Two electrons in a triple well, in one dimension

Two electrons (ħ = m = 1) move in the continuum on the whole line, in the potential v(x) = −3.5 exp(−(x + 3)²) − 3.5 exp(−x²) − 3 exp(−(x − 3)²). They have the softened Coulomb repulsion w(r) = 1/√(r² + 0.25). E is the lowest singlet, and E′ the lowest triplet.

Bounds, including those on v and orbital energies, are rounded outwards (lower ones down, upper ones up). Tabulated gaps come from the printed numbers.

Cutting the line at ±7 with Neumann conditions can only lower E, and v ≥ −0.001 outside. With one or two electrons out there, their repulsion dropped and the rest bounded as below, the energy is at least −2.417 − 0.001 = −2.418 or −2 × 0.001 = −0.002. So a lower bound for |x| < 7 holds on the whole line, up to −2.418.

Inside the cuts, orbitals 1 to 4 have energies of at least −2.417, −2.346, −1.973, −0.809. Dropping w gives E ≥ −2 × 2.417 = −4.834.

A preliminary trial state gives E ≤ −4.42. Bazley's inequality w ≥ P[P(w + c)⁻¹P]⁻¹P − c holds for any projection P and shift c > 0. If P keeps the orbital products with energy under the cutoff −4.42 + c, all others stay at or above −4.42, and a finite matrix gives the bound. For the orbitals (1,1) alone, ⟨w⟩ ≈ 0.875 would become 1/1.090 − 0.3 ≈ 0.617 at c = 0.3. The cutoff −4.12 keeps five singlets and gives −4.429. The best trial state's main configurations in the first eight orbitals have these uncertified weights.
orbitals | energy | in that matrix's lowest state | in the best trial state
(1,1) | −2 × 2.417 = −4.834 | 0.5524 | 0.5512
(2,2) | −2 × 2.346 = −4.692 | 0.4192 | 0.4158
(1,2) | −2.417 − 2.346 = −4.763 | 0.0225 | 0.0222
(1,3) | −2.417 − 1.973 = −4.390 | 0.0045 | 0.0055
(1,4) | −2.417 − 0.809 = −3.226 | left out | 0.0028
(2,3) | −2.346 − 1.973 = −4.319 | 0.0014 | 0.0018
all others | – | under 0.0005 | 0.0007

Rayleigh–Ritz with walls at ±7 gives upper bounds, and gaps are relative to w's effect, 0.413.
c | cutoff | Neumann states | lower | upper | gap | time
0.3 | −4.12 | 5 | −4.429 | −4.414 | 3.6% | 20 ms
2 | −2.42 | 14 | −4.42113 | −4.42060 | 0.13% | 20 ms
5 | 0.58 | 56 | −4.420991 | −4.420968 | 0.0056% | 30 ms
10 | 5.58 | 143 | −4.4209864 | −4.4209799 | 0.0016% | 40 ms
So −4.4209864 ≤ E ≤ −4.4209799. Even without w, the enclosures of the orbital energies would leave a gap of 2.2×10⁻⁶. Removing one electron leaves one electron in [−2.41682, −2.41680], costing 2.0041599 to 2.0041864.

The same method encloses the other state.
state | bound without w (inside the cuts) | main orbitals and weight | lower | upper | minus E
lowest triplet | −4.763 | (1,2), 99% | −4.4172144 | −4.4172081 | [0.0037655, 0.0037783]

Other repulsions give:
w | E | E′ − E
0.1/√(r² + 0.25) | [−4.76325, −4.76324] | [0.03641, 0.03643]
0.25/√(r² + 0.25) | [−4.69254, −4.69253] | [0.01816, 0.01818]
0.5/√(r² + 0.25) | [−4.59673, −4.59672] | [0.00903, 0.00906]
1.5/√(r² + 0.25) | [−4.25344, −4.25343] | [0.00190, 0.00192]